Bazley's bounds for two particles on a 3-sphere, with softened dipolar repulsion

Two spin-½ fermions on the surface of a 3-sphere in ℝ⁴ have H = −½(∇₁² + ∇₂²) + V, with V = 8/(1 + r³) along the chord r, for unit radius. E is the lowest level of symmetry ¹S, whose states are functions of r alone.

Bounds are rounded outwards (lower ones down, upper ones up). Gaps come from the printed numbers.

Write the state as f(r) times the free state with orbital momenta 0 and 0. On f, H = K + V, and means ⟨…⟩ have the weight r²(4 − r²)^(1/2) on [0, 2]. Here Krᵏ = ¼k(k + 4) rᵏ − k(k + 1) rᵏ⁻², so Kr² = −6 + 3r² and Kr⁴ = −20r² + 8r⁴. ⟨Krᵏ⟩ = 0 and ⟨r⟩ = μ = (64/15)/π ≈ 1.358122 give ⟨r²⟩ = 2, ⟨r³⟩ = (16/7)μ, ⟨r⁴⟩ = 5, ⟨r⁵⟩ = (128/21)μ, ⟨r⁶⟩ = 14, ⟨r⁷⟩ = (4096/231)μ, ⟨r⁸⟩ = 42, ⟨r⁹⟩ = (163840/3003)μ and ⟨r¹¹⟩ = (524288/3003)μ.

K has eigenfunctions f₀ = 1, f₁ = 1 − (1/2)r² and f₂ = 1 − (4/3)r² + (1/3)r⁴, at 0, 3 and 8, and ⟨f₁²⟩ = ⟨1 − r² + (1/4)r⁴⟩ = 1 − 2 + 5/4 = 1/4 and ⟨f₂²⟩ = ⟨1 − (8/3)r² + (22/9)r⁴ − (8/9)r⁶ + (1/9)r⁸⟩ = 1 − 16/3 + 110/9 − 112/9 + 14/3 = 1/9. If P projects on the first n, Schwarz's inequality gives Bazley's V ≥ P(PV⁻¹P)⁻¹P. K plus this smaller operator is an n × n matrix with all other levels untouched, so its levels are lower bounds. V⁻¹ = (1 + r³)/8 needs
⟨f₀|1 + r³|f₀⟩ = ⟨1 + r³⟩ = 1 + (16/7)μ
⟨f₀|1 + r³|f₁⟩ = ⟨1 − (1/2)r² + r³ − (1/2)r⁵⟩ = 1 − 1 + (16/7)μ − (64/21)μ = −(16/21)μ
⟨f₁|1 + r³|f₁⟩ = ⟨1 − r² + r³ + (1/4)r⁴ − r⁵ + (1/4)r⁷⟩ = 1/4 + (48/77)μ
⟨f₀|1 + r³|f₂⟩ = ⟨1 − (4/3)r² + r³ + (1/3)r⁴ − (4/3)r⁵ + (1/3)r⁷⟩ = (16/231)μ
⟨f₁|1 + r³|f₂⟩ = ⟨1 − (11/6)r² + r³ + r⁴ − (11/6)r⁵ − (1/6)r⁶ + r⁷ − (1/6)r⁹⟩ = −(752/3003)μ
⟨f₂|1 + r³|f₂⟩ = ⟨1 − (8/3)r² + r³ + (22/9)r⁴ − (8/3)r⁵ − (8/9)r⁶ + (22/9)r⁷ + (1/9)r⁸ − (8/9)r⁹ + (1/9)r¹¹⟩ = 1/9 + (1072/3861)μ.
Normalized, V⁻¹ ≈ [[0.5130, −0.2587, 0.03528], [−0.2587, 0.5483, −0.2551], [0.03528, −0.2551, 0.5492]], which is inverted before rounding.
n = 1 gives the level 8/(1 + (16/7)μ) ≈ 1.949 < 3, so E ≥ 1.949.
For n = 2, inverting and adding K gives [[2.558, 1.207], [1.207, 5.393]], with lowest eigenvalue 3.9755 − √(1.4175² + 1.207²) ≈ 2.114 < 8, so E ≥ 2.113.
For n = 3, inverting and adding K gives [[2.673, 1.507, 0.528], [1.507, 6.176, 1.378], [0.528, 1.378, 10.427]], with lowest eigenvalue 2.114 < 15, so E ≥ 2.113.

Rayleigh–Ritz in the same functions gives upper bounds. Here are the bounds on E, with gaps relative to V's shift of this level, about 2.11.
n | lower | upper | gap
1 | 1.949 | 2.686 | 35%
2 | 2.1136 | 2.1147 | 0.052%
4 | 2.11416 | 2.11451 | 0.017%
8 | 2.11445330 | 2.11445343 | 6.2×10⁻⁶%
16 | 2.11445341596 | 2.11445341616 | 9.5×10⁻⁹%
Altogether 2.11445341596 ≤ E ≤ 2.11445341616.